Bounds from concavity in the two-orbital Hubbard model on the two-leg ladder at n = 13/8

Spin-½ electrons move on an infinite one-dimensional lattice with sites A and B in each cell. Each site i also has a second orbital, labelled i′. Each cell's bonds, with the far end's cell offset in brackets, are of two types:
  α (legs): A–A(1), B–B(1), with t = 1, t′ = 0.5
  β (rungs): A–B, with t = 1.5, t′ = 0.75
Each site has three bonds.

  H = Σ_bonds [−t T_ij − t′ T_i′j′] + Σ_sites [U d_i + U₂ d_i′ + U′ n_i n_i′],

with T_ij = Σ_σ (c†_iσ c_jσ + h.c.), n_i = n_i↑ + n_i↓ and d_i = n_i↑ n_i↓. Here U = 4, U₂ = 4 and U′ = 4. There are n = 13/8 electrons per site, or 13/4 per cell, and e is the ground-state energy per site. What do energy bounds at other values of U₂ prove about w = ⟨∂H/∂U₂⟩ per site, in any ground state at U₂ = 4?

Bounds on e and w are rounded outwards (lower ones down, upper ones up). Gaps come from the printed numbers.

Here w = ⟨d_i′⟩, averaged over equivalent terms. The ground state at U₂ = 4 is a trial state at any other U₂, so e(U₂) ≤ e(4) + (U₂ − 4)w. A lower bound at a larger U₂ therefore limits w from below, and one at a smaller U₂ from above.

Lower bounds come from Anderson's argument. In a symmetry-averaged state equivalent terms have equal means, so one cell of H − μ Σ (n_i + n_i′) has the same mean as any cluster operator h with the same total coefficient for each type of term. That mean is at least the lowest level of h over all particle numbers, or the sum of these if several clusters share h. All sites are equivalent. The coefficients are optimized on the sites A0 B0 (I) and A0 A1 (II), and then on A0 B0 A1 B1, in 2 s a point. Sites are named by position, so B1 is site B of cell 1. Upper bounds are from matrix-product states of bond dimension up to 56. The gap between the two is given relative to the energy that the upper bound gains over uncorrelated sites, filled at random so as to minimize just the on-site terms.

At U₂ = 4, with sites numbered from 1 as listed, the coefficients on two sites, at μ = 3.68, round to
  h on I = −1.5 T_12 − 0.75 T_1′2′ + 3.43(d_1 + d_2)/2 + 3.43(d_1′ + d_2′)/2 + 3.43(n_1 n_1′ + n_2 n_2′)/2 − 2.45(n_1 + n_2)/2 − 3.15(n_1′ + n_2′)/2.
  h on II = −2 T_12 − T_1′2′ + 4.57(d_1 + d_2)/2 + 4.57(d_1′ + d_2′)/2 + 4.57(n_1 n_1′ + n_2 n_2′)/2 − 4.91(n_1 + n_2)/2 − 4.21(n_1′ + n_2′)/2.
With 0, 1, 2, … electrons the lowest levels are about 0.00, −2.73, −4.71, −5.521, −5.516, −3.53, −0.72, 3.96, 9.38 on I; 0.00, −4.46, −7.93, −9.011, −9.012, −6.37, −2.64, 2.78, 9.18 on II. The proved minima give e ≥ [−5.5208 − 9.0120 + 3.68 × 3.25]/2 ≥ −1.287. A separate certificate, not shown, has less rounded coefficients, and its own minima over all particle numbers give −1.286.

At U₂ = 8, the coefficients on two sites, at μ = 4.71, round to
  h on I = −1.5 T_12 − 0.75 T_1′2′ + 3.43(d_1 + d_2)/2 + 6.86(d_1′ + d_2′)/2 + 3.43(n_1 n_1′ + n_2 n_2′)/2 − 3.14(n_1 + n_2)/2 − 4.04(n_1′ + n_2′)/2.
  h on II = −2 T_12 − T_1′2′ + 4.57(d_1 + d_2)/2 + 9.14(d_1′ + d_2′)/2 + 4.57(n_1 n_1′ + n_2 n_2′)/2 − 6.28(n_1 + n_2)/2 − 5.38(n_1′ + n_2′)/2.
The levels are about 0.00, −3.07, −5.40, −6.656, −6.657, −4.01, −0.59, 4.06, 9.65 on I; 0.00, −5.14, −9.30, −10.966, −10.967, −8.49, −4.98, 1.22, 8.67 on II. The proved minima give e ≥ [−6.6573 − 10.9674 + 4.71 × 3.25]/2 ≥ −1.159. A separate certificate with less rounded coefficients gives −1.158.

The table's other lower bounds, including all those on 4 sites, come from separate certificates that are not shown. Unless stated otherwise, what follows uses the better lower bound in each row.
U₂ | lower bound, 2 sites | lower bound, 4 sites | upper bound | uncorrelated sites | gap
0 | −1.657 | −0.863 | – | – | –
1 | −1.469 | −0.411 | – | – | –
2 | −1.398 | −0.066 | 0.440 | 1.250 | 62%
3 | −1.337 | 0.206 | – | – | –
4 | −1.286 | 0.306 | 0.860 | 2.500 | 34%
6 | −1.209 | 0.388 | – | – | –
8 | −1.158 | 0.431 | 0.954 | 2.500 | 34%
12 | −1.099 | 0.454 | – | – | –
16 | −1.067 | 0.465 | – | – | –

The chords from U₂ = 4 are:
  to 0: w ≤ (0.860 + 0.863)/4 ≤ 0.431
  to 1: w ≤ (0.860 + 0.411)/3 ≤ 0.424
  to 2: w ≤ (0.860 + 0.066)/2 ≤ 0.463
  to 3: w ≤ (0.860 − 0.206) ≤ 0.654
  to 6: w ≥ (0.388 − 0.860)/2 ≥ −0.236
  to 8: w ≥ (0.431 − 0.860)/4 ≥ −0.108
  to 12: w ≥ (0.454 − 0.860)/8 ≥ −0.051
  to 16: w ≥ (0.465 − 0.860)/12 ≥ −0.033
So −0.033 ≤ w ≤ 0.424, from U₂ = 16 and 1. The trial state has 0.096 (uncertified). With two sites the range is −0.161 to 0.630. The short chord to 6 is not the best, and over so small a step the gap 0.554 amounts to 0.28 in w. The lower limit adds nothing to the obvious w ≥ 0.

At U₂ = 2 the best chords go to 16 and 0: w ≥ (0.465 − 0.440)/14 ≥ 0.001 and w ≤ (0.440 + 0.863)/2 ≤ 0.652, against 0.427 in the trial state.
At U₂ = 8 the best chords go to 16 and 3: w ≥ (0.465 − 0.954)/8 ≥ −0.062 and w ≤ (0.954 − 0.206)/5 ≤ 0.150, against 0.004 in the trial state.
These two ranges overlap, so they do not prove that w changes at all. Concavity also fills in the table: e(5) is at least the average of 0.306 and 0.388, so at least 0.347, and at most 0.860 + 1 × (0.424) ≤ 1.284.